A two-dimensional donor in a disc with a magnetic field: local-energy bounds

In effective atomic units, H = ½(−i∇ + A)² − 2/r acts in the 2D continuum region r < 2, with ψ = 0 at r = 2. The vector potential A_φ = ½r describes a uniform field B = 1. States go as e^(imφ). Bound E, the lowest level with m = −2, from both sides. Levels are counted within that sector.

Bounds, including intermediate ones, are rounded outwards (lower ones down, upper ones up). Gaps and shortfalls come from the printed numbers.

Here ½(m/r + A_φ)² = 2/r² − 1 + 0.125r². The terms −1 + 0.125r² are at least −1. Removing the wall at r = 2 lowers every level, to the Coulomb level n = 2 + 1/2 = 5/2, so E ≥ −2²/(2·2.5²) − 1 = −1.320. A share 0.31 of the kinetic energy holds −2/r above its level n = 5/2, −0.32/0.31. The other 0.69 sees the empty cavity, whose lowest level exceeds 3.296, so E ≥ 0.69·3.296 − 0.32/0.31 − 1 ≥ 0.2419. The tangent 2/r ≤ (7/8)/r² + 8/7 turns the empty cavity's Bessel order 2 into 3/2. That function's first positive zero exceeds 4.493, so E ≥ 4.493²/8 − 8/7 − 1 ≥ 0.3805.

Put r = 2x and write the radial function as r² f(x). On 0 < x < 1,
  Hf = [−x f″ − 5f′ − (8 + 8x − 4x³)f]/(8x).
The boundary condition is f(1) = 0. If f > 0 inside, E lies between the extremes of the local energy e = Hf/f (Barta). For e to stay finite, f needs f′(0) = −(8/5)f(0) (the cusp) and f″(1) = −5f′(1).

For f = a₀ + a₁x + a₂x² + a₃x³ that means 8a₀ + 5a₁ = 0, a₀ + a₁ + a₂ + a₃ = 0 and 5a₁ + 12a₂ + 21a₃ = 0, so f = 45 − 72x + 23x² + 4x³ = (1 − x)(45 − 27x − 4x²). Then e = (−15 + 62x + 53x² − 27x³ − 4x⁴)/(90 − 54x − 8x²), which is least at x = 0 and greatest at x = 1, so −1/6 ≤ E ≤ 69/28.

Degree 4 allows:
  f = (1 − x)(25 − 15x − 12x² + 8x³) = 25 − 40x + 3x² + 20x³ − 8x⁴,
  f′ = −40 + 6x + 60x² − 32x³,
  f″ = 6 + 120x − 96x²,
  8x·Hf = 84x − 124x² + 172x³ − 256x⁴ + 76x⁵ + 80x⁶ − 32x⁷,
  e = (21 − 10x + 33x² − 31x³ − 12x⁴ + 8x⁵)/(50 − 30x − 24x² + 16x³).
Expand both polynomials in x^j(1 − x)^(5 − j):
j | numerator | denominator | ratio
0 | 21 | 50 | 0.420
1 | 95 | 220 | 0.432
2 | 203 | 356 | 0.570
3 | 218 | 264 | 0.826
4 | 90 | 90 | 1.000
5 | 9 | 12 | 0.750
The denominators are positive, so f has no other zero and e is a weighted mean of the ratios. Rows 0 and 4 prove 0.420 ≤ E ≤ 1.000. Subdivision sharpens that to 0.420 ≤ E ≤ 0.860, with e least at x = 0.

Degree 7 does better:
  f = (1 − x)(155 − 93x − 104x² + 59x³ + 57x⁴ − 51x⁵ + 11x⁶) = 155 − 248x − 11x² + 163x³ − 2x⁴ − 108x⁵ + 62x⁶ − 11x⁷,
  f′ = −248 − 22x + 489x² − 8x³ − 540x⁴ + 372x⁵ − 77x⁶,
  f″ = −22 + 978x − 24x² − 2160x³ + 1860x⁴ − 462x⁵,
  8x·Hf = 876x − 1351x² − 532x³ + 2580x⁴ − 2884x⁵ + 1867x⁶ − 416x⁷ − 344x⁸ + 248x⁹ − 44x¹⁰,
  e = (876 − 475x − 1007x² + 1573x³ − 1311x⁴ + 556x⁵ + 140x⁶ − 204x⁷ + 44x⁸)/(1240 − 744x − 832x² + 472x³ + 456x⁴ − 408x⁵ + 88x⁶).
Expand both polynomials in x^j(1 − x)^(8 − j):
j | numerator | denominator | ratio
0 | 876 | 1240 | 0.70645
1 | 6533 | 9176 | 0.71197
2 | 20196 | 28680 | 0.70418
3 | 34612 | 49296 | 0.70213
4 | 36144 | 51096 | 0.70737
5 | 23333 | 32896 | 0.70930
6 | 9120 | 12936 | 0.70501
7 | 2006 | 2856 | 0.70238
8 | 192 | 272 | 0.70588
Rows 3 and 1, rounded outwards, prove 0.70212 ≤ E ≤ 0.71197. Subdivision sharpens that to 0.70450 ≤ E ≤ 0.70814, with e least near x = 0.91.

The next level in the sector is Δ ≈ 5.12 higher. Polynomials fitted to flatten e about a numerical solution's energy, checked exactly, give:
degree | lower | upper | gap/Δ | seconds
5 | 0.660 | 0.758 | 0.019 | 0.007
7 | 0.7049 | 0.7069 | 3.9e-4 | 0.01
9 | 0.705884 | 0.705903 | 3.7e-6 | 0.01
11 | 0.70589304 | 0.70589331 | 5.3e-8 | 0.02

At E ≈ 0.7059 the eigenfunction's series begins 1 − 1.6x − 0.0706x² + 1.07x³ − 0.112x⁴ − 0.446x⁵, and f/155 begins 1 − 1.6x − 0.0710x² + 1.05x³ − 0.0129x⁴ − 0.697x⁵. The printed f of degree 7 has ⟨r⟩ ≈ 1.174, against 1.174 for the eigenfunction (both uncertified). Its bounds are 7.1e-4 Δ apart, while its mean energy is only 2.1e-9 Δ above E (from unrounded values). The comparison bounds fall short of the best upper bound by 0.40 Δ (free atom), 0.091 Δ (shared kinetic energy) and 0.064 Δ (inverse-square tangent).

The sector's lowest level of H + g/r is concave in g, with slope ⟨1/r⟩. Local-energy bounds put it above 0.79860 at g = 0.1, above 0.61281 at g = −0.1 and below 0.70590 at g = 0. The two chords give 0.9270 ≤ ⟨1/r⟩ ≤ 0.9309.